A quantum dot of twelve unit cubes in three layers

Layer 1:
· · · A ·
· · B C D
· E F G ·
H I · · ·

Layer 2:
· · · · ·
· · · · ·
· · J K ·
· · · · ·

Layer 3:
· · · · ·
· · · · ·
· · · L ·
· · · · ·

Layers are stacked along z, with x to the right and y up the page. Bound the lowest eigenvalue λ of the continuum −∇² in the union of A to L, with ψ = 0 on its surface. How is the kinetic energy shared between the directions?

Bounds, including the ranges in percent, are rounded outwards (lower ones down, upper ones up). Gaps and those ranges come from the printed bounds.

Enlarging the dot lowers λ, so the enclosing 5×4×3 box gives λ ≥ π²(1/25 + 1/16 + 1/9) ≥ 2.108. The ball of the same volume 12, with a radius just under 1.4203, lies lower too (Faber–Krahn), so λ ≥ π²/1.4203² ≥ 4.892. Along a wall-to-wall chord of length ℓ, the kinetic energy is at least π²/ℓ² per unit probability. Summed over the axis-parallel chords through a point, 1/ℓ² is 1/9 + 1/9 + 1/9 = 1/3 in G; 1/9 + 1/4 + 1/4 = 11/18 in F; 1/9 + 1/9 + 1 = 11/9 in C; 1/9 + 1/4 + 1 = 49/36 in B, E and K; 1/4 + 1/4 + 1 = 3/2 in I and J; 1/9 + 1 + 1 = 19/9 in A, D and L; and no less in H. So λ ≥ π²/3 ≥ 3.289.

A plane section, which costs at least its own lowest level (certified separately), can replace two of the chords. Each cube then pays for its section and for the chord normal to it.

normal | sections and their lower bounds | a cheapest cube | λ ≥
x | ACGKL 9.18; BFJ 9.58; EI 12.33; D, H 19.73 | C: 9.18 + π²/9 | 10.27
y | EFGJKL 4.48; BCD 10.96; HI 12.33; A 19.73 | G: 4.48 + π²/9 | 5.57
z | ABCDEFGHI 4.15; JK 12.33; L 19.73 | G: 4.15 + π²/9 | 5.24

The inscribed 2×2×1 box BCFG gives λ ≤ 3π²/2 ≤ 14.81. A better trial state mixes the normalized ground states of four boxes, each extended by zero: u₁ on BCFG (2×2×1, level 14.81), u₂ on FGJK (2×1×2, level 14.81), u₃ on ACG (1×3×1, level 20.84) and u₄ on EFG (3×1×1, level 20.84). Where they overlap, (∫uᵢuⱼ, ∫∇uᵢ·∇uⱼ) is (0.360, 2.67) for u₁u₂; (0.486, 6.54) for u₁u₃; (0.487, 6.53) for u₁u₄ and u₂u₄; (0.129, 0.779) for u₂u₃; (0.129, 1.54) for u₃u₄. These are rounded to the safe side, and ψ = 10u₁ + 10u₂ + u₃ − u₄ has ∫ψ² ≥ 266.562 and ∫|∇ψ|² ≤ 3419.78, so λ ≤ 12.83.

Hersch's method gives each shared face its own number p, and adds p∫ψ² over that face to the energy on one side and −p∫ψ² on the other, which changes nothing in total. Each cube then separates into intervals with these Robin coefficients at their ends (∞ at walls), and λ is at least the lowest cube's level. The table gives each interval's two coefficients and its ground state, with rounded constants and coordinates measured within the cube, and adds up the exact levels, each rounded down.

cube | x ends: ground state | y | z | level ≥
A | (∞, ∞): sin(πx) | (−3, ∞): sinh(2.98(1−y)) | (∞, ∞): sin(πz) | 9.86 − 8.91 + 9.86 = 10.81
B | (∞, 0): sin(πx/2) | (−1.4, ∞): sinh(1.14(1−y)) | (∞, ∞): sin(πz) | 2.46 − 1.31 + 9.86 = 11.01
C | (0, 3): cos(1.19x) | (−1, 3): sinh(0.781(1−y) + 0.27) | (∞, ∞): sin(πz) | 1.42 − 0.61 + 9.86 = 10.67
D | (−3, ∞): sinh(2.98(1−x)) | (∞, ∞): sin(πy) | (∞, ∞): sin(πz) | −8.91 + 9.86 + 9.86 = 10.81
E | (∞, −2.2): sinh(2.14x) | (2.3, ∞): sin(2.35(1−y)) | (∞, ∞): sin(πz) | −4.58 + 5.50 + 9.86 = 10.78
F | (2.2, 0.1): sin(1.17x + 0.49) | (∞, 1.4): sin(2.15y) | (∞, 1.5): sin(2.17z) | 1.36 + 4.61 + 4.72 = 10.69
G | (−0.1, ∞): sin(1.50(1−x)) | (∞, 1): sin(2.03y) | (∞, 1.2): sin(2.09z) | 2.26 + 4.11 + 4.37 = 10.74
H | (∞, −3): sinh(2.98x) | (∞, ∞): sin(πy) | (∞, ∞): sin(πz) | −8.91 + 9.86 + 9.86 = 10.81
I | (3, ∞): sin(2.46(1−x)) | (∞, −2.3): sinh(2.25y) | (∞, ∞): sin(πz) | 6.03 − 5.06 + 9.86 = 10.83
J | (∞, 0.1): sin(1.63x) | (∞, ∞): sin(πy) | (−1.5, ∞): sinh(1.29(1−z)) | 2.66 + 9.86 − 1.66 = 10.86
K | (−0.1, ∞): sin(1.50(1−x)) | (∞, ∞): sin(πy) | (−1.2, 3): sinh(1.07(1−z) + 0.37) | 2.26 + 9.86 − 1.16 = 10.96
L | (∞, ∞): sin(πx) | (∞, ∞): sin(πy) | (−3, ∞): sinh(2.98(1−z)) | 9.86 + 9.86 − 8.91 = 10.81

Hence λ ≥ 10.67, set by C, which beats the planes' 10.27. Subdividing tightens this. Each row below uses the optimal p on its grid for the lower bound, and Rayleigh–Ritz with piecewise triquadratic functions for the upper one. Graded parts grow as 1:3:5 from both ends.

parts per side | numbers p | functions | lower | upper | gap/upper | time
1 | 13 | 27 | 10.79 | 12.04 | 10% | 10 ms
2 equal | 196 | 447 | 11.09 | 11.83 | 6.3% | 40 ms
4 equal | 1936 | 4767 | 11.39 | 11.74 | 3.0% | 0.4 s
4 graded | 1936 | 4767 | 11.48 | 11.73 | 2.1% | 0.4 s
6 graded | 6948 | 17567 | 11.58 | 11.71 | 1.1% | 2.5 s

Let T be the ground state's kinetic energy along one axis. Multiplying that term by t is the same as dividing lengths along the axis by √t, and the new level is at most 11.71 + (t − 1)T.

axis | t | lower | upper | hence
x | 0.64 | 10.75 | 10.98 | T ≤ 2.67
x | 1.44 | 12.32 | 12.59 | T ≥ 1.38
y | 0.64 | 9.53 | 9.71 | T ≤ 6.06
y | 1.44 | 13.16 | 13.43 | T ≥ 3.29
z | 0.64 | 9.36 | 9.56 | T ≤ 6.53
z | 1.44 | 13.29 | 13.55 | T ≥ 3.59

With 11.58 ≤ λ ≤ 11.71, T is 11% to 24% of λ along x (the best trial state has 17.2%), 28% to 53% of λ along y (the best trial state has 39.8%) and 30% to 57% of λ along z (the best trial state has 43.0%).